Proving the ground-state spin of a seven-site cluster with 10 bonds as a site energy varies

The seven sites have one orbital each, and the 10 bonds are 1–2–3–4–5–6, 1–6, 2–7, 3–6, 4–7 and 5–7. The Hamiltonian is H = −t Σ hᵢⱼ + U Σ nᵢ↑nᵢ↓, where hᵢⱼ = Σσ (c†ᵢσ cⱼσ + h.c.) hops along a bond. Here t = 1 and U = 4, so energies are in units of t.

Let H(λ) be this Hamiltonian with the energy of sites 5 and 7 raised by λ. E(S) is the finite model's lowest energy with four electrons and total spin S. Which spin is lowest at each point of 1 ≤ λ ≤ 6?

Lower bounds are rounded down, intervals where the spin is proved are rounded inwards, and those that contain a crossing outwards. Percentages come from the printed intervals.

Values on a grid prove nothing in between, but each E is a minimum of functions linear in λ, and so is concave. It therefore lies above the chord through any two lower bounds, between their points, and below the straight line ⟨H(λ)⟩ of any one trial state, whose slope is that state's occupation of the shifted sites. The lower bounds below come from verified Cholesky factorizations (the numbers of multiplets are 196 for S = 0 and 210 for S = 1; 0.3 s in all), and the lines from the lowest state at each point, rounded upwards.

λ | E(0) ≥ | line above E(0) | E(1) ≥ | line above E(1) | other spins ≥
1 | −5.6788 | −6.6626 + 0.9839λ | −5.5376 | −6.3341 + 0.7967λ | −4.0600
1.8 | −5.0180 | −6.1963 + 0.6547λ | −5.0028 | −5.996 + 0.5519λ | −3.5261
2 | −4.8955 | −6.0383 + 0.5715λ | −4.8975 | −5.9009 + 0.5018λ | −3.4225
2.5 | −4.6539 | −5.6689 + 0.4061λ | −4.6742 | −5.6638 + 0.3959λ | −3.2093
3 | −4.4795 | −5.3775 + 0.2994λ | −4.4975 | −5.4405 + 0.3144λ | −3.0497
3.5 | −4.3484 | −5.1531 + 0.23λ | −4.3566 | −5.2396 + 0.2524λ | −2.9289
3.8 | −4.2841 | −5.0417 + 0.1994λ | −4.2855 | −5.1308 + 0.2225λ | −2.8701
4 | −4.2460 | −4.975 + 0.1823λ | −4.2427 | −5.0631 + 0.2052λ | −2.8355
4.5 | −4.1639 | −4.8295 + 0.148λ | −4.1496 | −4.9097 + 0.169λ | −2.7614
6 | −3.9932 | −4.5174 + 0.0874λ | −3.9527 | −4.5618 + 0.1016λ | −2.6104

The lines above E(0) from λ = 4.5 and 6 meet at λ ≈ 5.150, at a height of −4.0673. The nearest rival chord, under E(1), is at −4.0643 there and clears both ends too, so S = 0 on that whole interval. Between λ = 4 and 3.8, the chord under E(1) minus the line −4.975 + 0.1823λ above E(0) goes from 0.0031 to −0.00324, which gives S = 0 from 4 down to 3.91. Between λ = 2.5 and 2, the chord under E(0) minus the line −5.6638 + 0.3959λ above E(1) goes from 0.02015 to −0.0235, which gives S = 1 from 2.5 down to 2.27. The points were chosen one at a time, each near the middle of a long stretch that was still open. Using every interval's chords and the lines from its two ends, they decide this much:

point added | proved | share of the range left open
1 and 6 | S = 0 on (1, 1.21) and (5.83, 6) | 92%
4 | S = 0 on (1, 1.25), (3.99, 4.08) and (5.31, 6) | 79%
2 | S = 0 on (1, 1.41), (3.98, 4.08) and (5.31, 6); S = 1 on (2, 2.01) | 76%
3 | S = 0 on (1, 1.41), (3.96, 4.08) and (5.31, 6); S = 1 on (2, 2.02) and (2.83, 3.22) | 67%
4.5 | S = 0 on (1, 1.41) and (3.96, 6); S = 1 on (2, 2.02) and (2.83, 3.22) | 43%
2.5 | S = 0 on (1, 1.41) and (3.96, 6); S = 1 on (2, 2.09) and (2.27, 3.22) | 30%
3.5 | S = 0 on (1, 1.41) and (3.94, 6); S = 1 on (2, 2.09) and (2.27, 3.66) | 21%
1.8 | S = 0 on (1, 1.95) and (3.94, 6); S = 1 on (1.99, 2.09) and (2.27, 3.66) | 10%
3.8 | S = 0 on (1, 1.95) and (3.91, 6); S = 1 on (1.99, 2.09) and (2.27, 3.83) | 6.0%

The singlet and the triplet cross somewhere in 1.95 ≤ λ ≤ 1.99. At λ = 2 their lines' slopes are 0.5715 and 0.5018, so raising λ favours the triplet. The triplet and the singlet cross somewhere in 3.83 ≤ λ ≤ 3.91. At λ = 3.8 their lines' slopes are 0.2225 and 0.1994, so raising λ favours the singlet.